Is there a gap in a chain of 4 species with biased exchange?

Each site of an infinite chain has the states |0⟩, |1⟩, |2⟩, |3⟩, and H = Σhᵢ, where hᵢ acts on 2 consecutive sites as P₁ + 3P₂ + P₃ + 3P₄ + 2P₅ + P₆, with orthogonal projectors on
P₁: |01⟩ − 2|10⟩
P₂: 2|02⟩ − 3|20⟩
P₃: |03⟩ − 3|30⟩
P₄: |12⟩ − 2|21⟩
P₅: |13⟩ − 2|31⟩
P₆: |23⟩ − 4|32⟩
Bound Δ, the infimum of the positive spectrum over all finite defects and domain walls between zero-energy states.

All bounds are rounded outwards (lower ones down, upper ones up). The percentage width comes from the printed bounds, as does the percentage after “at least”, which is rounded down.

The moves conserve the counts N(1), N(2) and N(3). Up to period 3, the repeating patterns on which no term acts are 0, 1, 2 and 3.

Upper bounds. H maps a finite defect in such patterns only to other shapes and positions of it, and any positive level among these is at least Δ (z is the Bloch phase per step, tried at ±1). A search of hundreds of defects for low levels gave these examples:
- …000 3 000… only hops, in steps of 1. On it 10H = 10 − 3z − 3z⁻¹. At z = 1 this is 2/5.
- …000 2 000… only hops, in steps of 1. On it 13H = 39 − 18z − 18z⁻¹. At z = 1 this is 3/13.
- …000 1 000… only hops, in steps of 1. On it 5H = 5 − 2z − 2z⁻¹. At z = 1 this is 1/5.

On 3 sites, h₁+h₂ splits the strings on which it acts into connected classes. Those with the lowest nonzero levels are:
001 010 100 (and 1 more with this spectrum): [[1,−2,0], [−2,5,−2], [0,−2,4]]/5, eigenvalues 0, 3/5, 7/5
003 030 300 (and 1 more with this spectrum): [[1,−3,0], [−3,10,−3], [0,−3,9]]/10, eigenvalues 0, 7/10, 13/10
012 021 102 120 201 210: [[52,−78,−26,0,0,0], [−78,216,0,0,−90,0], [−26,0,112,−90,0,0], [0,0,−90,174,0,−78], [0,−90,0,0,148,−26], [0,0,0,−78,−26,208]]/65, eigenvalues 0, 0.672, 1.57, 2.70, 4.36, …
013 031 103 130 301 310: [[6,−8,−4,0,0,0], [−8,17,0,0,−3,0], [−4,0,9,−3,0,0], [0,0,−3,13,0,−8], [0,−3,0,0,11,−4], [0,0,0,−8,−4,24]]/10, characteristic polynomial x(1250x⁵ − 10000x⁴ + 29825x³ − 41300x² + 26628x − 6435), eigenvalues 0, 0.686, 0.889, 1.32, 2.20, …
023 032 203 230 302 320: [[2170,−520,−3060,0,0,0], [−520,2301,0,0,−663,0], [−3060,0,4811,−663,0,0], [0,0,−663,2119,0,−520], [0,−663,0,0,4029,−3060], [0,0,0,−520,−3060,6670]]/2210, eigenvalues 0, 0.716, 0.922, 1.29, 3.12, …
123 132 213 231 312 321: [[56,−20,−102,0,0,0], [−20,114,0,0,−68,0], [−102,0,238,−68,0,0], [0,0,−68,141,0,−20], [0,−68,0,0,187,−102], [0,0,0,−20,−102,284]]/85, eigenvalues 0, 0.722, 1.40, 2.08, 3.61, …

A short certificate, checked exactly, is M = {h₁,h₂} + ΣᵢΣ_P aᵢ(P) g(P) Pᵢ ≥ 0, where h = Σg(P) P:
projector | g | a₁, a₂ | g − Σa
P₁ | 1 | 0.45, 0.37 | 0.18
P₂ | 3 | 1.18, 1.64 | 0.18
P₃ | 1 | 0.4, 0.42 | 0.18
P₄ | 3 | 1, 1.82 | 0.18
P₅ | 2 | 0.7, 1.12 | 0.18
P₆ | 1 | 0.2, 0.62 | 0.18
The anticommutators have total weight 1 at distance 1, as in H², and farther terms commute and have products ≥ 0. So the translates of M add up to at most H² − 0.18H, and Δ ≥ 0.18.

Lower bounds. Let εₘ be the least nonzero level of m consecutive terms with open ends. Terms more than 1 apart commute, so their products are ≥ 0, and ‖h‖ ≤ 3. Squaring the block and adding its translates, as Knabe did, then gives Δ ≥ (mεₘ − 3)/(m − 1), which no length below makes positive. More flexibly, a semidefinite program makes Σᵢⱼhᵢhⱼ/(m − |i − j|) − γΣhᵢ/m + Y⊗1 − 1⊗Y ≥ 0 on the block, where Y acts on the excited states of m − 1 terms, within each class of strings that they connect. Over all translates Y cancels and only distant products are missing, so H² ≥ γH and Δ ≥ γ.
m | largest matrix | εₘ ≥ | in the class of | unknowns in Y | γ | seconds
2 | 6 | 3/5 | 001 | 6 | 0.1937 | 0.06
3 | 24 | 0.4343 | 0001 | 96 | 0.1937 | 0.2
4 | 60 | 0.3474 | 01112 | 1230 | 0.1937 | 1
5 | 180 | 0.2988 | 011112 | – | not run | 0.3

What mattered at m = 4. Each version of that inequality is limited by a worst block state (uncertified), whose products at distance 0, 1, … add up to about the best γ, in units of its energy. With Y = 0 it has 29, 34, 27, 10% of its energy on successive terms, whereas Y forces equal shares.
version | % of its energy in the leading parts of h | products by distance | γ
Y = 0 | P₂: 58, P₁: 42, the rest: <1 | 2.173, −2.199, 0.001, ≈0 | none
no products beyond distance 1 | P₁: 82, P₂: 18 | 1.361, −1.167 | 0.1937
full | P₁: 82, P₂: 18 | 1.361, −1.167, ≈0, ≈0 | 0.1937

So 0.1937 ≤ Δ ≤ 1/5, a width of 3.2% of the upper bound. The level ε₅ exceeds Δ by at least 49%.